4 + 4 unequal charges on the sphere S³ with the Yukawa repulsion exp(−2r)/r

8 classical particles lie on the unit sphere in ℝ⁴: 4 of kind A with charge q = 1 and 4 of kind B with charge q = 6. A pair at chord distance r has the energy qq′ times exp(−2r)/r. Enclose the lowest total energy E₀.

Bounds are rounded outwards (lower ones down, upper ones up). Unless stated otherwise, gaps come from the printed bounds.

Write exp(−2r)/r as f(t), with t = x·y = 1 − r²/2. The zonal polynomials of S³ are P₁ = t, P₂ = (4t² − 1)/3, P₃ = 2t³ − t, P₄ = (16t⁴ − 12t² + 1)/5, … By the addition theorem, Σ_ij z_i z_j P_k(t_ij) ≥ 0 for any weights z.

First take z = q. Then any h = Σ c_k P_k ≤ f with c₁, c₂, … ≥ 0 gives E₀ ≥ [784c₀ − 148h(1)]/2, as Σq = 28 and Σq² = 148. That is the Delsarte–Yudin problem for M = 196/37 ≈ 5.297 equal particles. If their low multipoles vanished, a particle's partners would have Σ t^j = M⟨t^j⟩ − 1, with the uniform average ⟨t^j⟩, that is −1, 0.3243, −1, … The best h of degree m touches f at the nodes t of their Gauss or Radau rule, with weights w, and proves 74 Σ w f. The table uses the unrounded t and w.
m | t (w) | f(t) | lower bound
1 | −0.233 (4.3) | 0.02756 | 8.76
2 | −1 (0.15), −0.205 (4.15) | 0.009158, 0.02888 | 8.965

A single h touches f at the same t for all pairs, whatever their charges. Instead give pairs of the kinds a and b their own h_ab = c_ab + Σ G_k[a, b] P_k ≤ f. If the matrices G_k are positive semidefinite, each multipole term T_k = ½ Σ_ij q_i q_j G_k[a_i, a_j] P_k(t_ij) is nonnegative, and E is a constant plus Σ_pairs qq′(f − h_ab) + Σ T_k. A certificate of degree 2, checked in interval arithmetic, is
h_AA = 0.05435 + 0.1509 P₁ + 0.1057 P₂
h_AB = 0.05515 + 0.0867 P₁ + 0.0407 P₂
h_BB = 0.04337 + 0.0513 P₁ + 0.0157 P₂
The G_k pass an exact positivity test, with determinants 0.00022, 3.0×10⁻⁶. The constant is qq′c_ab for each pair, less ½q² Σ_k G_k[a, a] for each particle:
E₀ ≥ 6 × 0.05435 + 96 × 0.05515 + 216 × 0.04337 − 2 × 0.2566 − 72 × 0.067 = 9.65122.

Semidefinite programs give the best certificates. The middle columns are the dual optimum's nearest shell with at least 0.05 partners, as t (partners), and are uncertified.
degree | A around A | A around B | B around B | lower bound | seconds
1 | 0.1 (3) | −0.087 (4) | −0.302 (3) | 9.023 | 0.08
2 | 0.389 (1.44) | 0.058 (3.78) | −0.333 (3) | 9.653 | 0.1
3 | 0.44 (2.03) | 0.041 (3.54) | −0.303 (3) | 9.727 | 0.2
6 | 0.444 (1.34) | 0.07 (3.65) | −0.324 (3) | 9.7460 | 0.3
12 | 0.444 (1.34) | 0.07 (3.65) | −0.324 (3) | 9.7460 | 0.5

The best of 800 numerical descents has its nearest pairs in these ranges (up to four in a row).
pairs | t (partners) | energy of all such pairs
A around A | 0.42 (3) | 0.647040
A around B | 0.05 (3), −0.81 (1) | 3.585513
B around B | −0.27 (3) | 5.610752
So 9.7460 ≤ E₀ ≤ 9.8434. Relative to the upper bound, the gap is 8.9% with a single h of degree 2, and with matrices 8.3% at degree 1, 1.9% at 2, 1.2% at 3, 0.99% at 6 and 0.99% at 12.

From unrounded values, the last gap comes from T₄ (29%), f − h on AB pairs (21%), T₃ (18%), T₂ (17%) and other terms, each no larger (15% in all). In the degree-12 certificate, the top eigenvectors of G₁, G₂, …, times the charges, weight a B 3.44, 2.02, 0.33, −1.07 times as much as an A, against the charge ratio 6.